Anharmonic zero-point energy of carbonyl bromide

In dimensionless normal coordinates q ∈ ℝ⁶, without rotational and Coriolis terms, model carbonyl bromide (SMILES O=C(Br)Br) by H = Σωᵢ(pᵢ² + qᵢ²)/2 + V₃ + V₄ + 0.4Σqᵢ⁶, with pᵢ = −i∂ᵢ. In cm⁻¹, ω₁ = 1883 (C–O stretch), ω₂ = 727 (C–Br stretch), ω₃ = 520 (bend), ω₄ = 417 (C–Br stretch), ω₅ = 344 (mixed) and ω₆ = 176 (bend), and

V₃ = −115q₁³ + 99q₁q₂² + 66q₁q₂q₅ + 116q₁q₃² + 30q₁q₅² − 47q₂²q₄ − 12q₂²q₆ + 49q₂q₄q₅ + 12q₂q₅q₆ − 9.6q₄³ − 11q₄²q₆ − 25q₄q₅² − 2.9q₆³,
V₄ = 8.8q₁⁴ − 19q₁²q₂² − 26q₁²q₂q₅ − 30q₁²q₃² − 0.15q₁²q₄² − 6.9q₁²q₅² + 2.1q₂⁴ + 3.1q₂²q₃² + 5.3q₂²q₄² + 5.9q₂²q₅² − 0.75q₂²q₆² + 7.5q₂q₃²q₅ + 3.6q₃⁴ − 1.2q₃²q₄² + q₃²q₅² − 0.18q₃²q₆² + 0.12q₄⁴ + 1.8q₄²q₅² + 0.31q₅⁴ + 0.077q₆⁴.

These are the leading terms, rounded, of a fit to B3LYP/def2-TZVPP gradients, and the sextic wall is added by hand. Bound the lowest eigenvalue E. All claims are about this model, not about experiment.

Bounds, including any figure marked "at least", are rounded outwards (lower ones down, upper ones up), and the threshold for t is rounded up. Widths and percentages come from the printed numbers.

The wall is needed. Without it, the potential along q = t(1, 1, 0, 0, 0, 0) is 1305t² − 16t³ − 8.1t⁴, negative beyond t = 11.8, so a wave packet moved out there has arbitrarily low energy.

The harmonic ground state has energy 2033.5, plus ¾(8.8 + 2.1 + 3.6 + 0.12 + 0.31 + 0.077) + ¼(−19 − 30 − 0.15 − 6.9 + 3.1 + 5.3 + 5.9 − 0.75 − 1.2 + 1 − 0.18 + 1.8) = 0.98525 from V₄ and 4.5 from the wall. So E ≤ 2038.98525. At second order, V₃'s mean slopes lower this by 50²/3766 + 50.4²/834 + 15.85²/352 = 4.423, and its three-quantum states by 4.685 (1.756 from q₁³). The result, 2029.877, is no bound.

For polynomials Wᵢ(q), ‖(∂ᵢ + Wᵢ)ψ‖² ≥ 0 says that pᵢ² ≥ ∂ᵢWᵢ − Wᵢ². So E ≥ L if the potential plus Σωᵢ(∂ᵢWᵢ − Wᵢ²)/2 − L is a sum of squares. A semidefinite program finds W and Gram matrices of sizes 36, 26, 14 and 8, which are then made exact and checked. The slack is the distance from L to the best upper bound, 2029.94, relative to the 9.05 by which the harmonic state lies above that.

terms in Wᵢ | coefficients | L | slack | time
linear | 17 | 1272.8 | 8370% | 500 ms
linear, and qᵢ², qᵢ³ | 26 | 1811.9 | 2410% | 500 ms
any quadratic (without qᵢ³) | 62 | 1774.9 | 2820% | 600 ms
cubic in qᵢ and one other mode | 102 | 1997.7 | 356% | 700 ms
any cubic | 174 | 2027.5 | 27% | 1.1 s

Ritz's method gives E ≤ 2034.61 with up to 2 quanta (28 states), 2029.97 with up to 4 quanta (210 states), 2029.95 with up to 6 quanta (924 states) and 2029.94 with up to 10 quanta (8008 states).

The last certificate's largest terms are

W₁ ≈ 0.996q₁ − 0.061q₁² + 0.037q₃² − 0.034
W₂ ≈ 0.999q₂ + 0.07q₁q₂ − 0.048q₂q₄ + 0.034q₄q₅
W₃ ≈ 0.998q₃ + 0.09q₁q₃ − 0.024q₁²q₃ + 0.01q₂q₃q₅
W₄ ≈ 1.001q₄ − 0.079 + 0.031q₂q₅ − 0.028q₂²
W₅ ≈ 1.005q₅ − 0.04q₄q₅ + 0.032q₂q₄ + 0.024q₂
W₆ ≈ 1.005q₆ − 0.066 − 0.016q₆² − 0.014q₄²

To first order, −115q₁³ calls for 3·(−115)/5649 = −0.061 as the coefficient of q₁² in W₁; the optimum has −0.061. The dual program is a relaxation: it minimizes the energy over moments of q that obey just these inequalities. The next table gives the fall in L when one Wᵢ alone is kept linear, and uncertified moments for linear W / cubic W / the best Ritz state.

mode | loss | ⟨q⟩ | ⟨q²⟩ | ⟨q⁴⟩
1 (1883) | 260 | −0.121 / 0.026 / 0.026 | 0.858 / 0.509 / 0.508 | 20.53 / 0.78 / 0.78
2 (727) | 4.4 | 0 | 1.083 / 0.504 / 0.502 | 21.62 / 0.77 / 0.75
3 (520) | 1.4 | 0 | 0.856 / 0.504 / 0.501 | 20.60 / 0.78 / 0.75
4 (417) | 5.5 | 0.084 / 0.119 / 0.117 | 0.584 / 0.515 / 0.512 | 3.63 / 0.79 / 0.79
5 (344) | 0.57 | 0 | 1.038 / 0.501 / 0.497 | 14.39 / 0.75 / 0.74
6 (176) | 1.2 | 0.085 / 0.089 / 0.087 | 0.577 / 0.504 / 0.499 | 1.31 / 0.76 / 0.74

Of the first row's slack, the second row (one-mode terms) removes 71%, and the fourth (those and pairs of modes) 96%. For this model of carbonyl bromide, 2027.5 ≤ E ≤ 2029.94, a width of 0.12% of E. The harmonic value 2033.5 is too high by at least 3.5, and the second-order one is not excluded. With the wall raised from 0.4, the same methods give [2033.2, 2038.7] (width 5.5) at 1.2 and [2050, 2065] (width 15) at 4.

Gaps and ratios use the printed bounds unless stated. Intermediate decimals and uncertified values are each rounded from full precision. The final lower bound is the row 'any cubic', and needs its whole certificate, not just the terms printed.